Choosing N-representability conditions beyond P, Q and G: 6 electrons in 6 orbitals of the anion FC1=C[CH-]N1 with its N–H8 bond stretched to 2.10 Å

The anion C₃H₃FN⁻ (SMILES FC1=C[CH-]N1, with its heavy atoms numbered from the left), with its N–H8 bond stretched from 1.02 to 2.10 Å. Bond lengths in Å: C3–C4 1.37; C2–N 1.50. We keep 6 electrons in 6 localized RHF/6-31G orbitals, and freeze the other 32. Filled in the mean field: 1 = σ(C2–N), 2 = σ(N–H8), 3 = π(C3–C4). Empty: 4 = π*(C3–C4), 5 = σ*(N–H8), 6 = σ*(C2–N).

H = Σ h_pq E_pq + ½ Σ (pq|rs)(E_pq E_rs − δ_qr E_ps), where E_pq = a_p†a_q + b_p†b_q, and a and b annihilate up and down electrons. Our bounds are for this finite model, defined by these rounded integrals, with h_pq = h_qp, (pq|rs) = (qp|rs) = (rs|pq) and all others zero. Repulsion integrals under 15 were replaced by their mean field. All energies are in millihartree.
h11 = −2565, h22 = −1623, h33 = −1741, h44 = −1343, h55 = −1750, h66 = −1531, h12 = −10, h13 = −11, h14 = −61, h16 = 194, h23 = −148, h24 = 12, h25 = −356, h34 = 60, h35 = −123, h36 = 35, h45 = 16, h46 = 44, h56 = 41
(11|11) = 716, (11|22) = 313, (11|33) = 310, (11|44) = 306, (11|55) = 459, (11|66) = 634, (22|22) = 425, (22|33) = 217, (22|44) = 221, (22|55) = 409, (22|66) = 285, (33|33) = 437, (33|44) = 415, (33|55) = 279, (33|66) = 292, (44|44) = 444, (44|55) = 265, (44|66) = 303, (55|55) = 513, (55|66) = 412, (66|66) = 634
(15|15) = 27, (16|16) = 164, (24|24) = 27, (25|25) = 147, (34|34) = 109, (35|35) = 28, (45|45) = 19, (56|56) = 19
(11|14) = 46, (11|16) = −56, (11|23) = 39, (11|25) = 143, (11|35) = 53, (11|36) = −18, (11|45) = 19, (11|46) = −20, (22|16) = −54, (22|23) = 23, (22|24) = 48, (22|25) = −41, (22|34) = −16, (22|35) = 37, (22|45) = −33, (33|16) = −15, (33|24) = −40, (33|25) = 64, (33|34) = −29, (33|35) = −35, (33|45) = 34, (44|14) = −16, (44|23) = −19, (44|24) = −48, (44|25) = 47, (44|34) = 28, (44|35) = −31, (44|45) = 23, (55|14) = 27, (55|16) = −109, (55|23) = 43, (55|24) = 26, (55|25) = 75, (55|34) = −30, (55|35) = 59, (55|46) = −25, (66|14) = 39, (66|23) = 30, (66|25) = 122, (66|35) = 44, (66|36) = −18, (66|45) = 21
(12|15) = 17, (13|34) = −15, (15|56) = −20, (16|23) = −21, (16|25) = −51, (16|34) = 21, (16|35) = −25, (16|46) = 25, (23|25) = 22, (23|34) = −21, (24|25) = −36, (24|34) = −21, (25|35) = 22, (25|45) = 30, (34|45) = −20

How cheaply can we bound the energy E of the lowest singlet to within 0.3? The variational 2-RDM (two-electron reduced density matrix) lower bound, or bootstrap, is a semidefinite program. Its unknowns are the one- and two-body moments (expectation values), and it minimizes ⟨H⟩ under conditions that the true state meets. The moments that it finds, the minimizer, need not be those of any state. They can be taken real, and averaged over spin rotations. We start with the sum rules ⟨N⟩ = 6, ⟨E_pq N⟩ = 6⟨E_pq⟩ and ⟨S²⟩ = 0, and with ⟨O†O⟩ ≥ 0 for every O that removes two electrons (the P condition), adds two (Q) or moves one (G). At each step we try further conditions, going on to larger ones, up to a limit, if none gains much. We shortlist them by their results, and from that list keep the cheapest that meets the target, or else the cheapest that gains at least half as much as the best.

For orbital 1, say, n1 = E11, m1 = 2 − n1, S1 is its spin, and z1, s1 and d1 project on zero, single and double occupation. A configuration lists the number of electrons in each orbital. The upper bound comes from a trial state, here the lowest singlet eigenvector, at −7020.644. Its main configurations, with their weights rounded down, are 222000 82.1%, 202020 8.4%, 202110 2.5%, 220200 1.9%, 212010 1.6%, 022002 0.62%. Numbers are computed in floating point unless they are called proved. Proved bounds are rounded outwards. Unproved energies and gains can be off by 1 in their last digit, as we round them so that they add up. Working uses the printed numbers, an expectation value given without working uses the unrounded moments, and a 0 may be a small number rounded.

Step 1. P, Q and G give −7028.381, which leaves a gap of 7.737. We show a few of the moments, rounded, in units of 10⁻⁴. We mostly pick ones that differ a lot from the trial state's, or that a test below depends on.
moment | meaning | trial state | minimizer
z1 | σ(C2–N) empty | 80 | 105
m1m3 | holes in σ(C2–N) times holes in π(C3–C4) | 21 | 308
m1n4 | holes in σ(C2–N) times electrons in π*(C3–C4) | 26 | 323
m1n6 | holes in σ(C2–N) times electrons in σ*(C2–N) | 349 | 446
S1·S5 | spin correlation of σ(C2–N) and σ*(N–H8) | 2 | 20
E41 | an electron from σ(C2–N) to π*(C3–C4) | −55 | −64
E52² | a pair from σ(N–H8) to σ*(N–H8) | −5442 | −5632
Against the trial state, the minimizer changes the terms of H that move no electrons by +13.64. Among the others, it saves most on moving an electron from σ(C2–N) to π*(C3–C4) (−3.70), then a pair from σ(N–H8) to σ*(N–H8) (−2.80), then a pair from π(C3–C4) to π*(C3–C4) (−2.69).
With K = n4 + n5 + n6 electrons excited, ⟨K(K − 1)⟩/⟨K⟩ would be 1 for double excitations alone. It is 1.03 in the trial state and 1.42 in the minimizer, whose excitations come in larger bunches.

Erdahl's T2 condition is ⟨O†O + OO†⟩ ≥ 0 for any sum O of products of a creator followed by two annihilators. The three-body terms cancel. The negative eigenvalues of the whole T2 matrix, over spin orbitals, add up to −12833 in those units, with most weight on products of the orbitals 2†34 (3%), 4†24 (3%), 4†45 (3%) and 5†16 (3%).

To find the numbered tests, we scan thousands of simple inequalities at the minimizer, and pick a few that it breaks, favouring short ones with a large estimated gain.

(1) An odd number of electrons in σ(C2–N), π(C3–C4) and σ*(C2–N) leaves a net spin. With Y = m1 − m3 − n6 + 1 and T = S1 − S3 + S6, Y + 2Tz is odd, so its square is at least 1, and averaging over rotations gives 3Y² + 4T² ≥ 3.
⟨Y²⟩ = ⟨1 + 3 m1 − m3 − n6 + 2 z1 + 2 z3 + 2 d6 − 2 m1m3 − 2 m1n6 + 2 m3n6⟩ = 10000 + 3(253) − 658 − 254 + 2(105) + 2(285) + 2(96) − 2(308) − 2(446) + 2(226) = 9763
⟨T²⟩ = ⟨¾ s1 + ¾ s3 + ¾ s6 − 2 S1·S3 + 2 S1·S6 − 2 S3·S6⟩ = ¾(42) + ¾(88) + ¾(61) − 2(6) + 2(−33) − 2(1) ≈ 63
⟨3Y² + 4T² − 3⟩ = 3(9763) + 4(63) − 30000 = −459, which is impossible. The trial state gives 108.

(2) W = S1·S6 − S1·S5 vanishes unless σ(C2–N) has an unpaired electron. If only orbital 6 has one too, W ≥ −¾, and if only 5 has, W ≥ −¼. If both have, W is 0 in the quartet and ±½√3 in the doublets. So, rounding down, W ≥ −⅞ s1.
⟨⅞ s1 + S1·S6 − S1·S5⟩ = ⅞(42) + (−33) − 20 = −16.25, which is impossible. The trial state gives 7.3.

T2′ extends T2 by letting each of its two squares add its own single annihilators, on any of the same orbitals, to O. Braces limit O to some orbitals. Three sets in braces give the orbitals for each of O's three factors. Doublet or quartet limits O to that spin. We can ask that a few orbitals have a positive reduced density matrix, with only the electron numbers and spins that the other orbitals can complete. Its higher moments are new unknowns, shared with any other condition on those orbitals.
A condition's cost is its number of Lagrange multipliers: one for an equation or inequality, and r(r + 1)/2 for each spin block with r rows, which makes 2034 for P, Q and G. Its least eigenvalue is that of its matrix at the current minimizer, in the moments' units, with a row for each distinct product of operators. Its gain is the rise in the bound when we add it and solve again. A density matrix has a row for each allowed state. Higher moments are chosen to make the least eigenvalue as large as possible, even where kept conditions share them.
To search for good orbitals for a type of condition, we estimate the gains of many choices, solve with up to three of the most promising, and list the best. Other candidates may just take the orbitals of a numbered test. In all we solve with 13 conditions, and list 6.
condition | cost | least eigenvalue | gain
density matrix of {1,5} | 15 | −8.6 | 0.072
T2′ on {1,4}†{1}{5} | 58 | −39 | 0.250
(1) for every choice of orbitals | 60 | – | 0.124
density matrix of {1,5,6} | 105 | −3.1 | 1.328
T2 on {1,4,6}†{5}{1,4,6} | 216 | −66 | 1.462
quartet T2 on {1,4,5,6} | 300 | −84 | 1.834
We keep the density matrix of {1,5,6}, and the gap falls to 6.409.

Step 2.
moment | meaning | trial state | minimizer
m1m3 | holes in σ(C2–N) times holes in π(C3–C4) | 21 | 231
m1n4 | holes in σ(C2–N) times electrons in π*(C3–C4) | 26 | 264
m1n6 | holes in σ(C2–N) times electrons in σ*(C2–N) | 349 | 412
E41 | an electron from σ(C2–N) to π*(C3–C4) | −55 | 13
E43² | a pair from π(C3–C4) to π*(C3–C4) | −2871 | −3093
⟨K(K − 1)⟩/⟨K⟩ is 1.31, against 1.03 in the trial state.

The negative eigenvalues of T2 add up to −9115, led by 2†34 (4%), 4†24 (4%), 4†45 (4%) and 5†34 (3%).

(3) An odd number of electrons in σ(C2–N), π*(C3–C4) and σ*(C2–N) leaves a net spin. With Y = m1 − n4 − n6 + 1 and T = S1 + S4 + S6, Y + 2Tz is odd, so 3Y² + 4T² ≥ 3.
⟨Y²⟩ = ⟨1 + 3 m1 − n4 − n6 + 2 z1 + 2 d4 + 2 d6 − 2 m1n4 − 2 m1n6 + 2 n4n6⟩ = 10000 + 3(254) − 1044 − 244 + 2(93) + 2(366) + 2(89) − 2(264) − 2(412) + 2(162) = 9542
⟨T²⟩ = ⟨¾ s1 + ¾ s4 + ¾ s6 + 2 S1·S4 + 2 S1·S6 + 2 S4·S6⟩ = ¾(68) + ¾(313) + ¾(65) + 2(−8) + 2(−40) + 2(6) = 250.5
⟨3Y² + 4T² − 3⟩ = 3(9542) + 4(250.5) − 30000 = −372, which is impossible. The trial state gives 56.

(4) This tests the spins and occupations of σ(C2–N), π(C3–C4) and σ*(C2–N) with the T2 operators u = E31a6, v = E36a1 and w = E62a6, writing (u,v) for ⟨u†v + vu†⟩.
(u,u) = ⟨m1 − ½ m1m3 − ½ m1n6 + ½ m3n6 − 2 S1·S3⟩ = 254 − ½(231) − ½(412) + ½(134) − 2(8) = −16.5, which is already impossible
(v,v) = ⟨m1 − ½ m1m3 − ½ m1n6 + ½ m3n6 − 2 S3·S6⟩ = 254 − ½(231) − ½(412) + ½(134) − 2(1) = −2.5, which is already impossible
(w,w) = ⟨n6 − d6 − 2 S2·S6⟩ = 244 − 89 − 2(−9) = 173
(u,v) = ⟨−½ m1 + ¼ m1m3 + ¼ m1n6 − ¼ m3n6 + S1·S3 − S1·S6 + S3·S6⟩ = −½(254) + ¼(231) + ¼(412) − ¼(134) + 8 − (−40) + 1 ≈ 49
(u,w) = ⟨E62E13⟩ = −20
(v,w) = ⟨−½ E62E13⟩ = −½(−20) = 10
For O = 5u − 4v + w, (O,O) = 25(−16.5) + 16(−2.5) + 173 − 40(49) + 10(−20) − 8(10) = −2519.5, which is impossible. The trial state gives 688. Mixing in 2519.5/3207.5 ≈ 79% of the trial state would repair it, so alone it can close at most that much of the gap.

We solve with 16 conditions, and list 9.
condition | cost | least eigenvalue | gain
(4) alone | 1 | – | 0.058
density matrix of {1,2} | 15 | 6.8 | 0.000
(3) for every choice of orbitals | 20 | – | 0.055
quartet T2 on {3,4,5} | 45 | −27 | 0.346
T2 on {3,6}†{6}{1,2} | 46 | −21 | 0.086
T2′ on {4}†{5}{2,4,5} | 69 | −8.8 | 0.024
density matrix of {1,4,6} | 105 | −1.3 | 0.256
T2 on {2,3,4}†{1,5}{4,5} | 276 | −30 | 0.312
quartet T2 on {1,4,5,6} | 300 | −61 | 1.363
We keep quartet T2 on {1,4,5,6}, and the gap falls to 5.046.

Step 3.
moment | meaning | trial state | minimizer
m1m3 | holes in σ(C2–N) times holes in π(C3–C4) | 21 | 154
m3n5 | holes in π(C3–C4) times electrons in σ*(N–H8) | 171 | 366
E43² | a pair from π(C3–C4) to π*(C3–C4) | −2871 | −3050
E51E13 | electrons from σ(C2–N) to σ*(N–H8) and from π(C3–C4) to σ(C2–N) | 2 | 59
E61E52 | electrons from σ(C2–N) to σ*(C2–N) and from σ(N–H8) to σ*(N–H8) | 825 | 1004
⟨K(K − 1)⟩/⟨K⟩ is 1.21, against 1.03 in the trial state.

T1 is like T2, but for products of three annihilators. The negative eigenvalues of T1 add up to −1483, led by 235 (12%), 345 (11%), 234 (10%) and 156 (7%). Those of T2 add up to −6558, led by 2†34 (5%), 4†25 (4%), 5†34 (4%) and 5†25 (3%).

(5) This tests the amplitude for moving an electron from π(C3–C4) to σ*(N–H8) with the T2 operators u = E31a6, v = E36a1, w = E51a6 and x = E62a6.
(u,u) = ⟨m1 − ½ m1m3 − ½ m1n6 + ½ m3n6 − 2 S1·S3⟩ = −5, which is already impossible
(v,v) = ⟨m1 − ½ m1m3 − ½ m1n6 + ½ m3n6 − 2 S3·S6⟩ = 3
(w,w) = ⟨n6 + ½ m1n5 − ½ m1n6 − ½ n5n6 − 2 S1·S5⟩ = 54
(x,x) = ⟨n6 − d6 − 2 S2·S6⟩ = 159
(u,v) = ⟨−½ m1 + ¼ m1m3 + ¼ m1n6 − ¼ m3n6 + S1·S3 − S1·S6 + S3·S6⟩ = 42
(u,w) = ⟨−½ E53n6 + E51E13⟩ = 44
(u,x) = ⟨E62E13⟩ = −14
(v,w) = ⟨−½ E51E13 − ½ E63E56⟩ = −19
(v,x) = ⟨−½ E62E13⟩ = 7
(w,x) = ⟨E62E15⟩ = −3
For O = 7u − 5v − 4w + x, (O,O) = 49(−5) + 25(3) + 16(54) + 159 − 70(42) − 56(44) + 14(−14) + 40(−19) − 10(7) − 8(−3) = −5553, which is impossible. The trial state gives 1595. So alone it can close at most 5553/7148 ≈ 78% of the gap.

We solve with 20 conditions, and list 8.
condition | cost | least eigenvalue | gain
(5) alone | 1 | – | 0.057
density matrix of {1,2} | 15 | 6.5 | 0.000
quartet T2 on {3,4,5} | 45 | −21 | 0.193
T2 on {3}†{3,4}{2,4,5} | 81 | −12 | 0.110
T1 on {2,3,4,5} | 220 | −68 | 1.919
T2′ on {2,3,4}†{2}{2,3,5} | 297 | −36 | 0.255
T2′ on {3,4,5} | 606 | −34 | 0.416
T2′ on {3,4}†{2,3,4}{2,4,5} | 744 | −53 | 1.042
We keep T1 on {2,3,4,5}, and the gap falls to 3.127.

Step 4.
moment | meaning | trial state | minimizer
m1m3 | holes in σ(C2–N) times holes in π(C3–C4) | 21 | 120
m1n4 | holes in σ(C2–N) times electrons in π*(C3–C4) | 26 | 123
m1n5 | holes in σ(C2–N) times electrons in σ*(N–H8) | 93 | 207
E41 | an electron from σ(C2–N) to π*(C3–C4) | −55 | 40
E61E52 | electrons from σ(C2–N) to σ*(C2–N) and from σ(N–H8) to σ*(N–H8) | 825 | 948
Against the trial state, the minimizer changes the terms of H that move no electrons by +7.42. Among the others, it saves most on moving an electron from σ(C2–N) to π*(C3–C4) (−1.65), then two electrons from σ(C2–N) and σ(N–H8) to σ*(N–H8) and σ*(C2–N) (−1.26), then a pair from σ(N–H8) to σ*(N–H8) (−1.19).

The negative eigenvalues of T1 add up to −1036, led by 126 (12%), 345 (11%), 156 (10%) and 234 (8%). Those of T2 add up to −4287, led by 2†34 (4%), 5†25 (4%), 2†16 (4%) and 1†12 (3%).

We solve with 23 conditions, and list 9.
condition | cost | least eigenvalue | gain
quartet T2 on {1,2,5} | 45 | −4.7 | 0.006
density matrix of {1,2,5} | 105 | −2.1 | 0.144
density matrices of {1,2,3}, {1,2,5}, {1,3,6} and {2,5,6} | 420 | −2.1 | 0.206
T2′ on {1,2}†{2,3}{1,4,5} | 673 | −12 | 0.107
T2 on {1,6}†{1,2,3}{2,5,6} | 731 | −27 | 0.149
T2′ on {3,4}†{2,3,4}{2,4,5} | 744 | 0.27 | 0.000
T1 on {1,2,4,5,6} | 875 | −34 | 0.668
quartet T2 on {1,2,3,4,5,6}†{1,4,5,6}{2,4,5,6} | 1830 | −36 | 0.932
T2′ on {1,2,5}†{1,6}{3,4,5,6} | 1884 | −32 | 0.300
The last addition has cut the gain of T2′ on {3,4}†{2,3,4}{2,4,5} from 1.042 to 0.000. We keep T1 on {1,2,4,5,6}, and the gap falls to 2.459.

Step 5.
moment | meaning | trial state | minimizer
m1m3 | holes in σ(C2–N) times holes in π(C3–C4) | 21 | 78
m1n4 | holes in σ(C2–N) times electrons in π*(C3–C4) | 26 | 86
m3n6 | holes in π(C3–C4) times electrons in σ*(C2–N) | 22 | 75
E41 | an electron from σ(C2–N) to π*(C3–C4) | −55 | −52
E52² | a pair from σ(N–H8) to σ*(N–H8) | −5442 | −5516

The negative eigenvalues of T1 add up to −587, led by 345 (11%), 234 (8%), 126 (8%) and 235 (8%). Those of T2 add up to −2450, led by 2†34 (5%), 5†25 (3%), 3†23 (3%) and 2†25 (3%).

Three-positivity is ⟨O†O⟩ ≥ 0 for every O with terms of degree one and three, with the three-body moments as new unknowns.
We solve with 16 conditions, and list 8.
condition | cost | least eigenvalue | gain
density matrix of {2,3,4,5} | 860 | −0.34 | 0.561
three-positivity on {1,3,6} | 1094 | −2.4 | 0.017
quartet T2 on {1,2,3,4,5} | 1275 | −23 | 0.410
T2′ on {2,3,4,5}†{3,4}{2,4,5} | 1588 | −9.1 | 0.147
T2 on {1,2,3,4,5}†{3,4}{2,4,5} | 1865 | −17 | 0.223
all of T1 | 2695 | −29 | 0.980
T2 on {2,3,4,5}†{2,4,5}{1,3,4,5} | 3906 | −23 | 0.366
quartet T2 | 4095 | −28 | 0.860
We keep the density matrix of {2,3,4,5}, and the gap falls to 1.898.

Step 6.
moment | meaning | trial state | minimizer
m1m3 | holes in σ(C2–N) times holes in π(C3–C4) | 21 | 77
m1n4 | holes in σ(C2–N) times electrons in π*(C3–C4) | 26 | 76
m3n6 | holes in π(C3–C4) times electrons in σ*(C2–N) | 22 | 83
E41 | an electron from σ(C2–N) to π*(C3–C4) | −55 | −19
E52² | a pair from σ(N–H8) to σ*(N–H8) | −5442 | −5506

The negative eigenvalues of T1 add up to −623, led by 345 (11%), 126 (8%), 234 (8%) and 125 (8%). Those of T2 add up to −2405, led by 2†34 (4%), 3†23 (3%), 2†16 (3%) and 1†34 (3%).

We solve with 11 conditions, and list 7.
condition | cost | least eigenvalue | gain
density matrix of {1,2,4,5} | 860 | −0.41 | 0.429
three-positivity on {1,3,6} | 1094 | −4.9 | 0.028
density matrices of {1,2,4,5} and {1,4,5,6} | 1720 | −0.43 | 0.641
all of T1 | 2695 | −30 | 0.693
T2 on {1,2,3}†{1,2,3,4}{2,4,5,6} | 4350 | −22 | 0.082
T2′ on {1,2,3,4}†{1,2,3,5}{2,3,4,5,6} | 10912 | −51 | 0.686
T2 on {1,2,3,4,5,6}†{1,2,3,5}{2,3,4,5} | 11421 | −43 | 0.874
We keep the density matrices of {1,2,4,5} and {1,4,5,6}, and the gap falls to 1.257.

Step 7.
moment | meaning | trial state | minimizer
m1n4 | holes in σ(C2–N) times electrons in π*(C3–C4) | 26 | 61
m3n6 | holes in π(C3–C4) times electrons in σ*(C2–N) | 22 | 51
n4n6 | electrons in π*(C3–C4) times electrons in σ*(C2–N) | 23 | 56
E52² | a pair from σ(N–H8) to σ*(N–H8) | −5442 | −5483
E61E52 | electrons from σ(C2–N) to σ*(C2–N) and from σ(N–H8) to σ*(N–H8) | 825 | 907
Against the trial state, the minimizer changes the terms of H that move no electrons by +2.91. Among the others, it saves most on moving two electrons from σ(C2–N) and σ(N–H8) to σ*(N–H8) and σ*(C2–N) (−0.83), then a pair from σ(N–H8) to σ*(N–H8) (−0.61), then two electrons from σ(C2–N) and π(C3–C4) to σ*(N–H8) and σ*(C2–N) (−0.41).

The negative eigenvalues of T1 add up to −413, led by 345 (10%), 125 (9%), 235 (9%) and 234 (8%). Those of T2 add up to −1527, led by 3†23 (4%), 2†34 (4%), 2†16 (4%) and 2†25 (4%).

We solve with 8 conditions, and list 5.
condition | cost | least eigenvalue | gain
density matrix of {1,2,3,4} | 860 | −0.68 | 0.182
three-positivity on {1,3,6} | 1094 | −1.1 | 0.011
all of T1 | 2695 | −23 | 0.531
T2 on {1,2,3,5,6}†{2,3,4}{1,2,5,6} | 8210 | −21 | 0.295
T2′ on {1,2,4,5,6}†{1,2,5}{2,3,4,5,6} | 11983 | −36 | 0.537
We keep all of T1, and the gap falls to 0.726.

Step 8.
moment | meaning | trial state | minimizer
m1 | holes in σ(C2–N) | 202 | 213
S3·S5 | spin correlation of π(C3–C4) and σ*(N–H8) | −23 | −19
S4·S5 | spin correlation of π*(C3–C4) and σ*(N–H8) | −206 | −213
E61E52 | electrons from σ(C2–N) to σ*(C2–N) and from σ(N–H8) to σ*(N–H8) | 825 | 876
E61E53 | electrons from σ(C2–N) to σ*(C2–N) and from π(C3–C4) to σ*(N–H8) | 419 | 487

The negative eigenvalues of T2 add up to −168, led by 5†25 (7%), 3†25 (6%), 6†16 (5%) and 2†25 (5%).

We solve with 5 conditions, and list 4.
condition | cost | least eigenvalue | gain
density matrix of {1,2,3,4} | 860 | −0.02 | 0.066
T2 on {2,3,4,5,6}†{2,3,4,5}{2,3,4,5,6} | 8535 | −0.36 | 0.000
T2′ on {1,2,4,5,6}†{1,2,5}{2,3,4,5,6} | 11983 | −10 | 0.136
all of T2′ | 30201 | −26 | 0.565
We keep all of T2′, and the gap falls to 0.161.

These eight additions cost 36976, and meet the target. Leaving out each addition in turn would lose 0.000, 0.000, 0.000, 0.000, 0.045, 0.011, 0.000 and 0.565. So all of T1, the costliest that the target can spare, could now be dropped, which would save 2695 and leave a gap of 0.161. For comparison, P, Q and G would leave 1.506 with all of T1 at a cost of 2695, or 0.211 with all of T2′ at a cost of 30201.

For the conditions that we kept, the Lagrange multipliers write H as a constant plus terms with nonnegative expectation values (a sum-of-squares certificate, too long to print). Rounding them and the trial state, checking in exact arithmetic and rounding the result outwards proves −7020.805 ≤ E ≤ −7020.644.
Evaluating the certificate in the trial state shows where the remaining gap is, rounded so as to add up: 0.048 in G, 0.019 in the density matrix of {2,3,4,5}, 0.009 in the density matrices of {1,2,4,5} and {1,4,5,6}, 0.004 in all of T1 and 0.081 in all of T2′. The other conditions have under 0.001 each.